Six strictly correlated dipoles in a row of three Gaussian dots

On a continuous line, the density ρ is a sum of normalized peaks, with weights 2.25 for exp(−2x²), 0.75 for exp(−(x − 2)²) and 3 for exp(−2(x − 5)²). Pairs at distance d repel with w = 1/d³. V is the least mean repulsion of any plan, a joint distribution of the six positions with density ρ.

Bounds on the repulsion are rounded outwards (lower ones down, upper ones up). Gaps come from the printed numbers.

Let N(x) be the mean number to the left of x. For falling, convex w, Seidl's plan is optimal (Colombo, De Pascale and Di Marino): draw t uniformly from (0, 1), and put the dipoles where N(x) = t, t + 1, t + 2, t + 3, t + 4 and t + 5. It keeps the count in every interval as steady as whole numbers allow. Here the dipoles' territories meet at x = −0.07, 0.59, 3.61, 4.78 and 5.22.

To bound its energy, cut t into K equal slices. Since w is convex, a pair's mean repulsion in a slice is at least w at its mean distance (Jensen), and at most the chord of w there, drawn across all distances that the positions' ranges allow (w at the least, if they are unbounded). For K = 5, with the chords from unrounded positions:
t | ranges of the positions | mean positions | repulsion ≥ | ≤
0 to 0.2 | −∞ to −0.67, −0.07 to 0.04, 0.59 to 0.87, 3.61 to 4.25, 4.78 to 4.87, 5.22 to 5.31 | −0.9051, −0.0149, 0.7165, 4.0462, 4.8294, 5.2626 | 19.2 | 30.3
0.2 to 0.4 | −0.67 to −0.46, 0.04 to 0.15, 0.87 to 1.42, 4.25 to 4.44, 4.87 to 4.96, 5.31 to 5.42 | −0.560, 0.097, 1.126, 4.356, 4.916, 5.365 | 22.4 | 30.7
0.4 to 0.6 | −0.46 to −0.31, 0.15 to 0.27, 1.42 to 1.94, 4.44 to 4.58, 4.96 to 5.04, 5.42 to 5.56 | −0.384, 0.213, 1.692, 4.515, 5.000, 5.485 | 23.8 | 31.7
0.6 to 0.8 | −0.31 to −0.19, 0.27 to 0.41, 1.94 to 2.44, 4.58 to 4.69, 5.04 to 5.13, 5.56 to 5.75 | −0.2474, 0.3420, 2.1829, 4.6354, 5.0840, 5.6448 | 23.0 | 30.7
0.8 to 1 | −0.19 to −0.07, 0.41 to 0.59, 2.44 to 3.61, 4.69 to 4.78, 5.13 to 5.22, 5.75 to ∞ | −0.1275, 0.4973, 2.8548, 4.7374, 5.1706, 5.9698 | 19.3 | 30.1

Averaging over the slices, with the last upper bound standing for V in gap/V:
K | V ≥ | V ≤ | gap/V | time
1 | 17.0 | no bound | – | 0.02 s
2 | 20.1 | 134.5 | 522% | 0.02 s
5 | 21.54 | 30.70 | 42% | 0.06 s
20 | 21.90 | 22.44 | 2.5% | 0.2 s
100 | 21.9324 | 21.9562 | 0.11% | 0.9 s
500 | 21.93391 | 21.93514 | 0.0056% | 5 s

The dual certificate is the Kantorovich potential u, whose slope at x is the leftward force from the other dipoles when one is at x. With u(−∞) = 0, uncertified and from unrounded positions:
x | ρ | N(x) | the others | u′ | u
−1 | 0.24 | 0.051 | 0.0, 0.6, 3.9, 4.8, 5.2 | 3.98 | 1.46
−0.5 | 1.1 | 0.357 | 0.1, 1.3, 4.4, 4.9, 5.4 | 19.47 | 6.57
0 | 1.8 | 1.127 | −0.8, 0.7, 4.1, 4.8, 5.3 | 2.06 | 16.95
0.5 | 1.1 | 1.906 | −0.1, 2.8, 4.7, 5.2, 5.9 | −19.67 | 7.33
1 | 0.40 | 2.258 | −0.6, 0.1, 4.3, 4.9, 5.3 | −4.47 | 1.97
1.5 | 0.35 | 2.427 | −0.4, 0.2, 4.5, 5.0, 5.4 | −1.10 | 0.80
2 | 0.42 | 2.625 | −0.3, 0.3, 4.6, 5.1, 5.6 | −0.34 | 0.48
2.5 | 0.33 | 2.820 | −0.2, 0.4, 4.7, 5.1, 5.8 | −0.01 | 0.40
3 | 0.16 | 2.941 | −0.1, 0.5, 4.8, 5.2, 6.0 | 0.37 | 0.48
3.5 | 0.071 | 2.991 | −0.1, 0.6, 4.8, 5.2, 6.4 | 1.45 | 0.87
4 | 0.33 | 3.066 | −0.9, 0.0, 0.7, 4.8, 5.2 | 8.01 | 2.70
4.5 | 1.5 | 3.476 | −0.4, 0.2, 1.6, 5.0, 5.5 | 55.44 | 15.45
5 | 2.4 | 4.500 | −0.4, 0.2, 1.7, 4.5, 5.5 | −0.07 | 47.85
5.5 | 1.5 | 5.524 | −0.4, 0.2, 1.8, 4.5, 5.0 | −55.50 | 15.35
6 | 0.32 | 5.932 | −0.1, 0.5, 2.9, 4.8, 5.2 | −8.06 | 2.58

Moving the peaks, with their shapes fixed (K = 200):
centres | V ≥ | V ≤
0, 1, 2.5 | 29.3141 | 29.3215
0, 1.5, 3.75 | 23.4803 | 23.4870
0, 3, 7.5 | 21.3426 | 21.3496
0, 4, 10 | 21.2602 | 21.2675